NH₃⁹⁺ as an irregular planar cluster: a two-sided bound from Temple's inequality, with the next level bounded by Sturmians

An electron moves around these fixed nuclei, with positions (x, y, z) in bohr:
  1: charge 7 at (0, 0, 0)
  2: charge 1 at (0.21, −0.47, 0)
  3: charge 1 at (0.47, −0.18, 0)
  4: charge 1 at (−0.32, −0.3, 0)
E is the ground-state energy. In atomic units, without the constant repulsion between the nuclei, H = −∇²/2 + V, where V is the sum over the nuclei of −(charge)/(distance from the nucleus). Write Δ for ∇².
A variational calculation with many Gaussians gives E ≈ −30.743 (computed). It guides the search, but the proof does not rely on it. The task is to bound E from both sides, without a basis set. Proved bounds are rounded outwards at each step, and the window comes from the printed bounds.

Let E₁ be the next level among states that are even in z, as the lowest one is. On these states (H − E)(H − E₁) ≥ 0, as no level lies between. For a trial state with mean ⟨H⟩ < E₁ and variance σ² = ⟨H²⟩ − ⟨H⟩², that gives
  ⟨H⟩ − σ²/(E₁ − ⟨H⟩) ≤ E ≤ ⟨H⟩ (Temple's inequality).
E₁ may be replaced by a proved lower bound that is still above ⟨H⟩, but not by a variational estimate, which is too high. So first bound E₁ from below.

Let T = (k² − ∇²)/2. By the Birman–Schwinger principle, H has as many levels below −k²/2 as −kT⁻¹V has eigenvalues above k. For one nucleus of charge Z, that operator's eigenvalues are Z/n, and its eigenfunctions are the Sturmians of shell n, which are hydrogen-like orbitals that all have the exponent k. Keep the shells n ≤ N on each nucleus, and raise its other eigenvalues to Z/(N + 1). In the inner product ⟨f|T|g⟩, that gives
  −kT⁻¹V ≤ C + F,
where the number C is the sum of Z/(N + 1) over the nuclei, and F is the sum of Z(1/n − 1/(N + 1)) times the projection on each shell that is kept. F has finite rank, so its eigenvalues are those of a small matrix of the Sturmians' overlaps. These are polynomials times exponentials, such as (1 + kR) exp(−kR) for two 1s Sturmians a distance R apart. If C plus F's second largest eigenvalue on these states is at most k, then E₁ ≥ −k²/2. Here are the smallest such k, rounded up, as shells are added:
  N | size of the matrix | C | k | F's two largest eigenvalues | −k²/2, rounded down
  1 | 4 | 5.000 | 5.63 | 3.609, 0.624 | −15.9
  2 | 16 | 3.333 | 5.13 | 5.066, 1.792 | −13.2
One more step, not shown, raises the bound by less than 5% of its distance from the computed E, so it is not kept. At k = 5.13, the condition was verified in interval arithmetic, which proves E₁ ≥ −13.2.

Terms that are alike share a coefficient, and are written as sums:
  Σ is over all the nuclei
  Σ_A is over nucleus 1
  Σ_B is over nucleus 2
  Σ_C is over nucleus 3
  Σ_K is over the pair (2, 3), 0.39 apart
  Σ_L is over the pair (1, 4), 0.44 apart
  Σ_M is over the pair (1, 2), 0.51 apart
  Σ_N is over the pair (1, 3), 0.50 apart
  Σ_O is over the pair (2, 4), 0.56 apart
  Σ_T is over the triple (1, 2, 3)
  Σ_U is over the triple (1, 2, 4)
Inside a sum, a, b and d are the electron's distances from the first, second and third nucleus. So |∇a| = 1 and Δa = 2/a, and c = ∇a·∇b is the cosine of the angle between the directions to the two nuclei. Also r² = x² + y² + z².

Now take ψ = P, with P a combination of Slater-like functions, so that Hψ = VP − ΔP/2. The variance is the mean square of Hψ/ψ − ⟨H⟩, the deviation of the local energy. The tables of regions show where that is large, but do not steer the search. Each round scans a fixed list of functions, with exponents and constants sized from the variational calculation, skipping any that are nearly combinations of those in use. Of the candidates that do not raise ⟨H⟩ too far, it keeps the one that gives the least σ². The others shown are sampled afterwards, favouring a low σ² or ⟨H⟩ but leaving out near-ties with the one kept. These rounds are only computed, and the last state is then treated rigorously.

Using the computed E, draw an exponent at random near 0.9√(−2E), and round it. Start with equal orbitals on all the nuclei, P = Σ(exp(−7.2a)).
Then ⟨H⟩ ≈ −16.11 and σ² ≈ 1100. Temple's correction is about 1100/2.9 ≈ 380.

Round 1. The variance comes from these regions:
  region | probability | share of σ² | mean deviation there
  within 0.1 of nucleus 1 | 3% | 2% | −26
  within 0.1 of nucleus 2 | 4% | 27% | 60
  within 0.1 of nucleus 3 | 3% | 28% | 60
  within 0.1 of nucleus 4 | 3% | 27% | 70
  in between | 69% | 13% | −5
  over 0.3 from every nucleus | 18% | 3% | −12
Some of the candidates have these Laplacians:
  f = Σ_N(b² exp(−7.2a)), Δf = Σ_N((6 − 14.4b²/a + 51.84b² − 28.8bc) exp(−7.2a)).
  f = Σ_B(exp(−7.2a)/(0.2 + a)), Δf = Σ_B((−14.4/(a(0.2 + a)) + 51.84/(0.2 + a) − 2/(a(0.2 + a)²) + 14.4/(0.2 + a)² + 2/(0.2 + a)³) exp(−7.2a)).
  f = Σ_L(exp(−7.2a − 3.6b)), Δf = Σ_L((−14.4/a − 7.2/b + 12.96(5 + 4c)) exp(−7.2a − 3.6b)).
  f = Σ_N(exp(−7.2a)/(0.2 + b)), Δf = Σ_N((−14.4/(a(0.2 + b)) + 51.84/(0.2 + b) − 2/(b(0.2 + b)²) + 14.4c/(0.2 + b)² + 2/(0.2 + b)³) exp(−7.2a)).
  f = Σ_L(a exp(−7.2b)), Δf = Σ_L((2/a − 14.4a/b + 51.84a − 14.4c) exp(−7.2b)).
With the coefficients that minimize σ² for each of the 90 candidates, the results include:
  function | its coefficient | ⟨H⟩ | σ²
  Σ_N(b² exp(−7.2a)) | 110 | −25.68 | 142
  Σ_B(exp(−7.2a)/(0.2 + a)) | −0.11 | −17.36 | 889
  Σ_L(exp(−7.2a − 3.6b)) | 130 | −25.48 | 269
  Σ_N(exp(−7.2a)/(0.2 + b)) | 200 | −29.78 | 51.7
  Σ_L(a exp(−7.2b)) | −1.5 | −17.05 | 995
Keep Σ_N(exp(−7.2a)/(0.2 + b)). Rounded, P = Σ(exp(−7.2a)) + 200 Σ_N(exp(−7.2a)/(0.2 + b)).
Then ⟨H⟩ ≈ −29.8 and σ² ≈ 52. Temple's correction is about 52/17 ≈ 3.1.

Round 2. The variance comes from these regions:
  region | probability | share of σ² | mean deviation there
  within 0.1 of nucleus 1 | 18% | 15% | 2
  within 0.1 of nucleus 3 | under 0.5% | 17% | 38
  over 0.3 from every nucleus | 11% | 5% | −4.0
  elsewhere | 71% | 63% | within ±0.5
Some of the candidates have these Laplacians:
  f = Σ_M(exp(−7.2a − 3.6b)), Δf = Σ_M((−14.4/a − 7.2/b + 12.96(5 + 4c)) exp(−7.2a − 3.6b)).
  f = Σ_K(a² exp(−7.2b)), Δf = Σ_K((6 − 14.4a²/b + 51.84a² − 28.8ac) exp(−7.2b)).
  f = Σ_L(exp(−3.6a − 7.2b)), Δf = Σ_L((−7.2/a − 14.4/b + 12.96(5 + 4c)) exp(−3.6a − 7.2b)).
With the coefficients that minimize σ² for each of the 89 candidates, the results include:
  function | its coefficient | ⟨H⟩ | σ²
  Σ_L(exp(−7.2a − 3.6b)) | −240 | −30.20 | 33.7
  Σ_M(exp(−7.2a − 3.6b)) | no gain (meaning under about 1%)
  Σ_N(b² exp(−7.2a)) | −390 | −30.50 | 14.3
  Σ_K(a² exp(−7.2b)) | −15 | −29.82 | 49.6
  Σ_L(exp(−3.6a − 7.2b)) | −21 | −29.86 | 49.4
Keep Σ_N(b² exp(−7.2a)). Rounded, P = Σ(exp(−7.2a)) − 200 Σ_N(exp(−7.2a)/(0.2 + b)) − 400 Σ_N(b² exp(−7.2a)).
Then ⟨H⟩ ≈ −30.50 and σ² ≈ 14. Temple's correction is about 14/17 ≈ 0.82.

Round 3. The variance comes from these regions:
  region | probability | share of σ² | mean deviation there
  within 0.1 of nucleus 1 | 16% | 7% | 0.2
  within 0.1 of nucleus 2 | under 0.5% | 1% | −23
  within 0.1 of nucleus 3 | under 0.5% | 24% | 35
  within 0.1 of nucleus 4 | under 0.5% | 2% | −13
  in between | 67% | 47% | −0.5
  over 0.3 from every nucleus | 17% | 19% | 1.7
Some of the candidates have these Laplacians:
  f = Σ_N(exp(−3.6a − 7.2b)), Δf = Σ_N((−7.2/a − 14.4/b + 12.96(5 + 4c)) exp(−3.6a − 7.2b)).
  f = Σ_K(b exp(−7.2a)), Δf = Σ_K((2/b − 14.4b/a + 51.84b − 14.4c) exp(−7.2a)).
  f = Σ_C(exp(−10a)), Δf = Σ_C((100 − 20/a) exp(−10a)).
  f = Σ_L((a − b)² exp(−3.6a − 3.6b)), Δf = Σ_L((4(a − b)/a − 7.2(a − b)²/a − 4(a − b)/b − 7.2(a − b)²/b + 4(1 − c) + 25.92(1 + c)(a − b)²) exp(−3.6a − 3.6b)).
With the coefficients that minimize σ² for each of the 88 candidates, the results include:
  function | its coefficient | ⟨H⟩ | σ²
  Σ_N(exp(−3.6a − 7.2b)) | −25 | −30.59 | 7.89
  Σ_K(b exp(−7.2a)) | −5.4 | −30.52 | 13.6
  Σ_C(exp(−10a)) | −3.4 | −30.55 | 10.3
  Σ_L((a − b)² exp(−3.6a − 3.6b)) | −39 | −30.49 | 14.0
Keep Σ_N(exp(−3.6a − 7.2b)). Rounded, P = Σ(exp(−7.2a)) + 40 Σ_N(exp(−7.2a)/(0.2 + b)) + 70 Σ_N(b² exp(−7.2a)) − 25 Σ_N(exp(−3.6a − 7.2b)).
Then ⟨H⟩ ≈ −30.58 and σ² ≈ 7.9. Temple's correction is about 7.9/17 ≈ 0.46.

Round 4. The variance comes from these regions:
  region | probability | share of σ² | mean deviation there
  within 0.1 of nucleus 1 | 17% | 17% | 0.8
  within 0.1 of nucleus 2 | under 0.5% | 2% | 7
  within 0.1 of nucleus 3 | under 0.5% | 2% | −8
  within 0.1 of nucleus 4 | under 0.5% | 1% | 2
  in between | 67% | 51% | −0.6
  over 0.3 from every nucleus | 16% | 27% | 1.6
Some of the candidates have these Laplacians:
  f = Σ_M(ab exp(−5a − 5b)), Δf = Σ_M((2a/b + 2b/a − 10a(2 + c) − 10b(2 + c) + 2c + 50ab(1 + c)) exp(−5a − 5b)).
  f = Σ_O((a − b)² exp(−3.6a − 3.6b)), Δf = Σ_O((4(a − b)/a − 7.2(a − b)²/a − 4(a − b)/b − 7.2(a − b)²/b + 4(1 − c) + 25.92(1 + c)(a − b)²) exp(−3.6a − 3.6b)).
  f = exp(−10√(0.03 + r²)), Δf = (100r²/(0.03 + r²) + 10r²/((0.03 + r²)√(0.03 + r²)) − 30/√(0.03 + r²)) exp(−10√(0.03 + r²)).
  f = Σ_N((a − b)² exp(−3.6a − 3.6b)), Δf = Σ_N((4(a − b)/a − 7.2(a − b)²/a − 4(a − b)/b − 7.2(a − b)²/b + 4(1 − c) + 25.92(1 + c)(a − b)²) exp(−3.6a − 3.6b)).
  f = Σ_K(exp(−1.44a − 5.76b)), Δf = Σ_K((−2.88/a − 11.52/b + 2.0736(17 + 8c)) exp(−1.44a − 5.76b)).
With the coefficients that minimize σ² for each of the 87 candidates, the results include:
  function | its coefficient | ⟨H⟩ | σ²
  Σ_U(abd exp(−2.4a − 2.4b − 2.4d)) | no gain
  Σ_B(exp(−7.2a)/(0.2 + a)) | −0.10 | −30.60 | 7.68
  Σ_M(ab exp(−5a − 5b)) | 160 | −30.62 | 6.04
  Σ_O((a − b)² exp(−3.6a − 3.6b)) | −19 | −30.64 | 6.14
  exp(−10√(0.03 + r²)) | 14 | −30.61 | 5.92
  Σ_N((a − b)² exp(−3.6a − 3.6b)) | 38 | −30.60 | 7.49
  Σ_K(exp(−1.44a − 5.76b)) | 8.4 | −30.61 | 7.05
Keep exp(−10√(0.03 + r²)). Rounded, P = Σ(exp(−7.2a)) + 40 Σ_N(exp(−7.2a)/(0.2 + b)) + 60 Σ_N(b² exp(−7.2a)) − 25 Σ_N(exp(−3.6a − 7.2b)) + 14 exp(−10√(0.03 + r²)).
Then ⟨H⟩ ≈ −30.62 and σ² ≈ 6.0. Temple's correction is about 6.0/17 ≈ 0.35.

Round 5. The variance comes from these regions:
  region | probability | share of σ² | mean deviation there
  within 0.1 of nucleus 1 | 17% | 5% | within ±0.05
  within 0.1 of nucleus 2 | under 0.5% | 2% | 6
  within 0.1 of nucleus 3 | under 0.5% | 3% | −8
  within 0.1 of nucleus 4 | under 0.5% | 1% | 2
  in between | 68% | 65% | −0.2
  over 0.3 from every nucleus | 15% | 24% | 0.7
Some of the candidates have these Laplacians:
  f = y² exp(−7.2√(0.03 + r²))/(0.03 + r²), Δf = (2/(0.03 + r²) − 50.4y²/((0.03 + r²)√(0.03 + r²)) − 14y²/(0.03 + r²)² + 51.84r²y²/(0.03 + r²)² + 36r²y²/((0.03 + r²)²√(0.03 + r²)) + 8r²y²/(0.03 + r²)³) exp(−7.2√(0.03 + r²)).
  f = Σ_M((a − b) exp(−7.2a)), Δf = Σ_M((2/a − 14.4(a − b)/a − 2/b + 14.4(c − 1) + 51.84(a − b)) exp(−7.2a)).
  f = Σ_B(exp(−10a)), Δf = Σ_B((100 − 20/a) exp(−10a)).
With the coefficients that minimize σ² for each of the 86 candidates, the results include:
  function | its coefficient | ⟨H⟩ | σ²
  y² exp(−7.2√(0.03 + r²))/(0.03 + r²) | 5.0 | −30.62 | 5.60
  Σ_M((a − b) exp(−7.2a)) | no gain
  Σ_L(exp(−7.2a − 3.6b)) | 26 | −30.64 | 4.95
  Σ_B(exp(−10a)) | −0.54 | −30.61 | 5.71
  Σ_O((a − b)² exp(−3.6a − 3.6b)) | −19 | −30.65 | 4.36
Keep Σ_O((a − b)² exp(−3.6a − 3.6b)). Rounded, P = Σ(exp(−7.2a)) + 9 Σ_N(exp(−7.2a)/(0.2 + b)) + 14 Σ_N(b² exp(−7.2a)) − 10 Σ_N(exp(−3.6a − 7.2b)) + 3 exp(−10√(0.03 + r²)) − 20 Σ_O((a − b)² exp(−3.6a − 3.6b)).
Then ⟨H⟩ ≈ −30.65 and σ² ≈ 4.4. Temple's correction is about 4.4/17 ≈ 0.26.

Round 6. The variance comes from these regions:
  region | probability | share of σ² | mean deviation there
  within 0.1 of nucleus 1 | 16% | 5% | within ±0.05
  within 0.1 of nucleus 2 | under 0.5% | 1% | −6
  within 0.1 of nucleus 3 | under 0.5% | 2% | −10
  within 0.1 of nucleus 4 | under 0.5% | 1% | −6
  in between | 68% | 58% | −0.2
  over 0.3 from every nucleus | 16% | 33% | 1.2
Some of the candidates have these Laplacians:
  f = Σ_N((a + b) exp(−3.6a − 3.6b)), Δf = Σ_N((2/a − 7.2(a + b)/a + 2/b − 7.2(a + b)/b − 14.4(1 + c) + 25.92(1 + c)(a + b)) exp(−3.6a − 3.6b)).
  f = Σ_K(exp(−10a − 10b)), Δf = Σ_K((−20/a − 20/b + 200 + 200c) exp(−10a − 10b)).
  f = Σ_A(exp(−7.2a)/(0.5 + a)), Δf = Σ_A((−14.4/(a(0.5 + a)) + 51.84/(0.5 + a) − 2/(a(0.5 + a)²) + 14.4/(0.5 + a)² + 2/(0.5 + a)³) exp(−7.2a)).
With the coefficients that minimize σ² for each of the 85 candidates, the results include:
  function | its coefficient | ⟨H⟩ | σ²
  Σ_N((a + b) exp(−3.6a − 3.6b)) | 1.7 | −30.65 | 4.19
  Σ_K(exp(−10a − 10b)) | no gain
  Σ_T(exp(−2.4a − 2.4b − 2.4d)) | 1.4 | −30.66 | 4.12
  Σ_A(exp(−7.2a)/(0.5 + a)) | 1.4 | −30.66 | 3.84
  Σ_L(exp(−7.2a − 3.6b)) | 5.2 | −30.68 | 3.39
Keep Σ_L(exp(−7.2a − 3.6b)). Rounded, P = Σ(exp(−7.2a)) + 9 Σ_N(exp(−7.2a)/(0.2 + b)) + 13 Σ_N(b² exp(−7.2a)) − 10 Σ_N(exp(−3.6a − 7.2b)) + 3 exp(−10√(0.03 + r²)) − 20 Σ_O((a − b)² exp(−3.6a − 3.6b)) + 5 Σ_L(exp(−7.2a − 3.6b)).
Then ⟨H⟩ ≈ −30.67 and σ² ≈ 3.5. Temple's correction is about 3.5/17 ≈ 0.21.
One more round still finds a gain, but only six rounds were planned, so stop here.

For the last state kept, integration with interval arithmetic on boxes, with separate bounds at the nuclei and far away, gives −30.683 ≤ ⟨H⟩ ≤ −30.657 and σ² ≤ 3.51. Temple's correction is at most 3.51/17.4 ≤ 0.202, which proves −30.885 ≤ E ≤ −30.657, a window of 0.23.